A one-dimensional cluster A₂BC with contact forces

The real line holds two bosons A of mass 1, one particle B of mass 2 and one particle C of mass 4. H = Σpᵢ²/2mᵢ + Σgᵢⱼδ(xᵢ − xⱼ) over six pairs (ħ = 1), where g(AA) = −3, g(AB) = −1, g(AC) = −1 and g(BC) = −3. Is A₂BC stable, and where is the bottom E of its spectrum?

Decimal bounds, including those on the margin of stability, are rounded outwards (lower ones down, upper ones up). Percentages come from the printed bounds.

A pair of reduced mass μ has the cusp exp(−κ|x|), with κ = −μg: κ(AA) = 3 × 1/2 = 3/2, κ(AB) = 1 × 2/3 = 2/3, κ(AC) = 1 × 4/5 = 4/5 and κ(BC) = 3 × 4/3 = 4. So A₂ is bound at −½ × 3/2 × 3 = −9/4, AB is bound at −½ × 2/3 × 1 = −1/3, AC is bound at −½ × 4/5 × 1 = −2/5 and BC is bound at −½ × 4 × 3 = −6.

Hall–Post: the internal kinetic energy is the sum of the pairs' relative ones with weights (mᵢ + mⱼ)/8, and each weight divides that pair's energy. That gives E ≥ −(9/4)/(1/4) − 2 × (1/3)/(3/8) − 2 × (2/5)/(5/8) − 6/(3/4) = −4513/225 ≥ −20.0578.

Barta: E is at least the least Hψ/ψ of any positive ψ. The product ψ of the six cusps cancels every δ, and decays in each gap at the rate a = Σκ of the pairs spanning it. With vᵢ = −∂ᵢ ln ψ/mᵢ, the six orderings up to reflection have
ordering | a | v | Hψ/ψ = −Σ½mv² | probability
AABC | 89/30, 44/15, 28/5 | −89/30, 1/30, −4/3, 7/5 | −7921/1800 − 1/1800 − 16/9 − 98/25 = −9089/900 | 0.2537
AACB | 89/30, 44/15, 16/3 | −89/30, 1/30, −3/5, 8/3 | −7921/1800 − 1/1800 − 18/25 − 64/9 = −11009/900 | 0.2664
ABAC | 89/30, 209/30, 28/5 | −89/30, −2, 41/30, 7/5 | −7921/1800 − 4 − 1681/1800 − 98/25 = −11929/900 | 0.1068
ABCA | 89/30, 209/30, 89/30 | −89/30, −2, 1, 89/30 | −7921/1800 − 4 − 2 − 7921/1800 = −13321/900 | 0.2016
ACAB | 89/30, 209/30, 16/3 | −89/30, −1, 49/30, 8/3 | −7921/1800 − 2 − 2401/1800 − 64/9 = −13361/900 | 0.1121
BAAC | 16/3, 209/30, 28/5 | −8/3, −49/30, 41/30, 7/5 | −64/9 − 2401/1800 − 1681/1800 − 98/25 = −11969/900 | 0.0594
The least value, in ACAB, proves E ≥ −13361/900 ≥ −14.8456. The probabilities go as 1/Πa, and averaging with their unrounded values gives E ≤ −12.6746.

The v need not be a gradient. Squaring ∂ᵢ + mᵢvᵢ proves E ≥ −max Σ½mv² whenever the separation speeds of two neighbours, before and after their exchange, add up to at least −2g: 6 for AA, 2 for AB, 2 for AC and 6 for BC. The optimum rounds to this, with v reversed and negated in mirror images.
ordering | v | Σ½mv²
AABC | −3.44, −0.44, −1.3, 1.61 | 12.8878
AACB | −3.28, −0.28, −0.44, 2.65 | 12.8281
ABAC | −3.03, −1.88, 0.98, 1.45 | 12.81005
ABCA | −2.68, −1.98, 1.02, 2.55 | 12.84365
ACAB | −2.77, −0.9, 1.26, 2.56 | 12.80385
BAAC | −2.58, −1.73, 1.27, 1.4 | 12.8793
In ABCA, for instance, AB has 0.7 + 1.3 = 2 with BACA, BC has 3 + 3 = 6 with ACBA and CA has 1.53 + 0.47 = 2 with ABAC. Hence E ≥ −12.8878.

For an upper bound, let the rate in a gap depend freely on the two groups that it separates: a = 3 for A–ABC, 5.3 for B–A₂C, 5.9 for C–A₂B, 3.4 for A₂–BC and 6.9 for AB–AC.
ordering | probability | v | Σ½mv² | contacts Σga
AABC | 0.2271 | −3, −0.4, −1.25, 1.475 | 10.49 | −9 − 3.4 − 17.7 = −30.1
AACB | 0.2529 | −3, −0.4, −0.475, 2.65 | 12.05 | −9 − 3.4 − 15.9 = −28.3
ABAC | 0.1119 | −3, −1.95, 1, 1.475 | 13.15 | −3 − 6.9 − 5.9 = −15.8
ABCA | 0.2201 | −3, −1.95, 0.975, 3 | 14.70 | −3 − 20.7 − 3 = −26.7
ACAB | 0.1246 | −3, −0.975, 1.6, 2.65 | 14.70 | −3 − 6.9 − 5.3 = −15.2
BAAC | 0.0634 | −2.65, −1.6, 1, 1.475 | 13.15 | −5.3 − 20.7 − 5.9 = −31.9
The unrounded entries give E ≤ −12.7477, and sums of 3, 8 and 24 such functions, with identical particles told apart and then symmetrized, give −12.7576, −12.7901 and −12.7957 (1.3 s).

Against E ≤ −12.7957, relative gaps are 57% for Hall–Post, 16% for Barta and 0.36% for the unrounded v, whose bound is −12.8419 (10 ms). Uncertified, the optimum's multipliers (and the trial state) give probability 0.239 (0.246) to AACB, 0.254 (0.239) to ABCA and 0.197 (0.213) to AABC, the trial state's three likeliest orderings, while ⟨δ⟩ is 1.91 (1.89) for AA, 1.78 (1.76) for AB, 1.87 (1.87) for AC and 4.22 (4.21) for BC.

The same bound on the fragments gives thresholds of −33/4 for A₂ + BC, at least −7.4329 for A + ABC, at least −3.8347 for B + A₂C, at least −3.5539 for C + A₂B and −11/15 for AB + AC. So A₂BC is stable, by at least 4.5457 and at most 4.5919, against A₂ + BC.